37 particles with the Gaussian core exp(−2r²) in a periodic 2D cell

37 identical classical particles lie in a periodic cell of area 37, which is a 60° rhombus. They and their images interact by v(r) = exp(−2r²). Enclose e₀, the least value of the energy per particle e.

Bounds, including the one on the difference from the infinite crystal, are rounded outwards (lower ones down, upper ones up). Gaps come from the printed bounds.

The edges are 6.536, 6.536, and the wave exp(2πik·x) with indices (n₁ n₂) has k² = q/32.043, where q = n₁² + n₂² − n₁n₂. Take Ewald's split v = s + w with w = v and s = 0, as this Gaussian is wide, and let a hat denote the Fourier transform. Then e = b + ½ Σ s(r) + ½ Σ m ŵ(k). The first sum is over a particle's partners and images, averaged over particles, and the second over k ≠ 0, with m = |Σ exp(2πik·x)|²/1369. The constant is b = [ŵ(0) − w(0)]/2 = 0.285398163. Both sums are nonnegative, so e₀ ≥ 0.2853.

A Bravais lattice fits if its reciprocal basis has integer indices with determinant ±37. The best found are:
basis | q | first three r (partners) | ½ Σ m ŵ | e, at most
(4 7) (3 −4) | 37, 37 | 1.075 (6), 1.861 (6), 2.149 (6) | 0.01579578 | 0.30119395
(1 6) (7 5) | 31, 39 | 0.984 (2), 1.103 (2), 1.158 (2) | 0.01923 | 0.30463
(1 5) (8 3) | 21, 49 | 0.81 (2), 1.237 (2), 1.446 (2) | 0.0628 | 0.3482
(5 3) (1 8) | 19, 57 | 0.77 (2), 1.334 (2), 1.38 (2) | 0.0846 | 0.3700
None of 304 numerical descents beats the first.

Following Delsarte and Yudin, move a function g(x) = Σ g_k cos(2πk·x)/37 from the first sum to the second. Both stay nonnegative if g lies below s summed over images and g_k ≥ −ŵ(k), and the bound rises by [g₀ − g(0)]/2. Linear programs find g, and Taylor bounds on boxes prove the inequality. Gaps are relative to the 0.0158 between b and the upper bound. Unused waves have g_k = 0, so their ½ Σ m ŵ is dropped, which is listed for the best trial on the same scale. The relaxed (dual) optimum can give an unused wave an impossible m ≤ −0.002, and the first with k² < 5.5 is named.
q up to | waves | lower bound | gap | dropped | violated | seconds
9 | 36 | no gain | – | 100% | m(4 2) = −0.012 | 0.03
21 | 84 | no gain | – | 100% | m(10 5) = −0.011 | 0.03
31 | 120 | no gain | – | 100% | m(7 6) = −0.011 | 0.04
67 | 252 | 0.300980 | 1.4% | under 0.1% | m(9 8) = −0.13 | 0.3 (second of two passes)
103 | 378 | 0.30119372 | 0.0015% | under 0.1% | – | 0.6 (second of two passes)
So 0.30119372 ≤ e₀ ≤ 0.30119395. The smallest gaps also reflect the solver's tolerance, which tightens from row to row.

Some waves of the best certificate, with m averaged over those related by symmetry (uncertified; 0 means zero within the solvers' tolerance):
indices | number | q | k | ŵ | ŵ + g_k | m, relaxed | m, trial
(1 1) | 6 | 1 | 0.177 | 1.35 | 1.21 | 0 | 0
(2 1) | 6 | 3 | 0.306 | 0.990 | 0.869 | 0 | 0
(2 2) | 6 | 4 | 0.353 | 0.848 | 0.736 | 0 | 0
(4 2) | 6 | 12 | 0.612 | 0.247 | 0.184 | 0 | 0
(4 3) | 12 | 13 | 0.637 | 0.212 | 0.153 | 0 | 0
(4 4) | 6 | 16 | 0.707 | 0.134 | 0.0868 | 0 | 0
(5 3) | 12 | 19 | 0.770 | 0.0842 | 0.0472 | 0 | 0
(5 4) | 12 | 21 | 0.810 | 0.0619 | 0.0305 | 0 | 0
(5 5) | 6 | 25 | 0.883 | 0.0334 | 0.0115 | 0 | 0
(6 3) | 6 | 27 | 0.918 | 0.0246 | 0.00634 | 0 | 0
(6 4) | 12 | 28 | 0.935 | 0.0211 | 0.00461 | 0 | 0
(6 5) | 12 | 31 | 0.984 | 0.0133 | 0.0013 | 0 | 0
(6 6) | 6 | 36 | 1.060 | 0.00614 | 7.9×10⁻⁸ | 0 | 0
(7 4) | 12 | 37 | 1.075 | 0.00527 | 0 | 0.50 | 0.50
(7 5) | 12 | 39 | 1.103 | 0.00387 | 1.6×10⁻⁷ | 0 | 0
(7 6) | 12 | 43 | 1.158 | 0.00209 | 0.00041 | 0 | 0
(8 4) | 6 | 48 | 1.224 | 0.000968 | 0.00089 | 0 | 0
(7 7) | 6 | 49 | 1.237 | 0.000829 | 0.0012 | 0 | 0
(8 5) | 12 | 49 | 1.237 | 0.000829 | 0.0011 | 0 | 0
(8 6) | 12 | 52 | 1.274 | 0.000523 | 0.0014 | 0 | 0

The infinite triangular crystal has e = 0.301193943. The trial matches that, and nothing in this cell is more than 2.3×10⁻⁷ lower.